The lowest band of an electron near a hard edge in a reversing magnetic field

H = −∂²/∂x² + (−i∂/∂y − A(x))² + V(x) acts in the continuum half-plane, with ψ = 0 at x = 0. The field B = A′ is 0.5 for 0 < x < 1, −2 for 1 < x < 3 and 1 for x > 3, and A(0) = 0. V is 0.5 for 0 < x < 1, and otherwise 0. Enclose E, the bottom of the spectrum.

Bounds are rounded outwards (lower ones down, upper ones up), and the least values of G and the parabolas' minima are rounded down. Gaps come from the printed numbers.

Here A = ½x, −2x + 2.5 and x − 6.5 in turn. For ψ = e^(iky)f(x), the potential for f is (A − k)² + V, with lowest level E(k). The commutator of the two velocities gives H ≥ −B + V ≥ −1. Keeping some kinetic energy, H ≥ −0.9775∂²/∂x² + 0.15B + V, a potential with steps 0.575, −0.3 and 0.15 whose spectrum starts above 0.120.

From above, take f = −6 + 7x − x² on 1 < x < 6, and 0 elsewhere.
x | ∫f² | ∫f′² | ∫Af² | ∫A²f²
1 to 3 | 496/15 | 62/3 | −384/5 | 21148/105
3 to 6 | 711/10 | 21 | −1773/10 | 132147/280
The best k is ⟨A⟩ ≈ −2.43936, with energy 0.4000 + 6.4643 − 5.9505, so E ≤ 0.914.

At k = −2.6, for any continuous F, expanding ∫(f′ + Ff)² ≥ 0 bounds E(k) by the least of G = F′ − F² + (A + 2.6)² + V.
x | F | G | least
0 to 0.5 | −1 − 2.64x | 3.62 − 2.68x − 6.7196x² | 0.600
0.5 to 1 | −1.74 − 1.16x | 3.0724 − 1.4368x − 1.0956x² | 0.540
1 to 1.5 | −4.18 + 1.28x | 9.8176 − 9.6992x + 2.3616x² | 0.582
1.5 to 2 | −4.6 + 1.56x | 6.41 − 6.048x + 1.5664x² | 0.572
2 to 2.5 | −4.52 + 1.52x | 7.0996 − 6.6592x + 1.6896x² | 0.539
2.5 to 3 | −3.32 + 1.04x | 16.0276 − 13.4944x + 2.9184x² | 0.531
3 to 3.5 | −1.4 + 0.4x | 13.65 − 6.68x + 0.84x² | 0.560
3.5 to 4 | −2.24 + 0.64x | 10.8324 − 4.9328x + 0.5904x² | 0.547
4 to 4.5 | −2.4 + 0.68x | 10.13 − 4.536x + 0.5376x² | 0.561
4.5 to 5 | −2.22 + 0.64x | 10.9216 − 4.9584x + 0.5904x² | 0.564
above 5 | −4.02 + x | 0.0496 + 0.24x | 1.249
So E(−2.6) ≥ 0.531, against an uncertified estimate of 0.783.

Outside −6 ≤ k ≤ 3, |A − k| ≥ 2.5 for 0 ≤ x ≤ 3. Any zero of A − k then has 2.5 magnetic lengths of uniform field on each side. Cut out with Neumann ends, that oscillator starts above 0.98|B|, and the potential is higher everywhere else, so E(k) ≥ 0.98. In between, E(k) − k² is a minimum of functions linear in k, so it's concave and lies above its chords. Fine step potentials bound E(k) at each node:
k | E(k) ≥ | parabola below E back to the last node (rounded) | its minimum
−6 | 10.258 | – | –
−3 | 0.895 | k² + 5.8790k + 9.5320 | 0.895 at −3
−2.5 | 0.783 | k² + 5.2760k + 7.7230 | 0.763 at −2.64
−2.4 | 0.793 | k² + 5.0000k + 7.0330 | 0.783 at −2.5
−2 | 0.886 | k² + 4.6325k + 6.1510 | 0.785 at −2.32
−1.6 | 0.969 | k² + 3.8075k + 4.5010 | 0.876 at −1.90
−1 | 0.998 | k² + 2.6483k + 2.6463 | 0.892 at −1.32
−0.5 | 0.999 | k² + 1.5020k + 1.5000 | 0.935 at −0.75
0 | 0.999 | k² + 0.5000k + 0.9990 | 0.936 at −0.25
0.5 | 0.999 | k² − 0.5000k + 0.9990 | 0.936 at 0.25
1 | 0.999 | k² − 1.5000k + 1.4990 | 0.936 at 0.75
1.5 | 0.999 | k² − 2.5000k + 2.4990 | 0.936 at 1.25
2 | 0.999 | k² − 3.5000k + 3.9990 | 0.936 at 1.75
2.5 | 0.999 | k² − 4.5000k + 5.9990 | 0.936 at 2.25
3 | 0.999 | k² − 5.5000k + 8.4990 | 0.936 at 2.75
The weakest stretch, −3 to −2.5, gives E ≥ 0.763.

Finite elements at k = −2.56 give E ≤ 0.78228. Adding nodes where the bound is weakest, with each E(k) bounded to five places:
nodes | weakest k | lower | gap/max abs(B) | seconds
2 | −0.99 | −15 | 7.9 | 0.5
4 | −2.57 | −1.5 | 1.1 | 0.8
7 | 2.00 | −0.01 | 0.40 | 1
11 | 0.50 | 0.749 | 0.017 | 2
16 | −2.66 | 0.7794 | 0.0014 | 3
19 | −2.56 | 0.78214 | 7.0e-5 | 3
With 19 nodes, the parabolas stay above the unrounded upper bound outside [−2.6, −2.5], so any minimizing k lies there.

At k = −2.56, ⟨x⟩ ≈ 3.59, ⟨(A − k)²⟩ ≈ 0.392 and E″ ≈ 1.0, and the regions hold 1.5e-4, 0.24478 and 0.75507 of the state (uncertified). The band dips at least 0.217 below the bulk Landau level 1.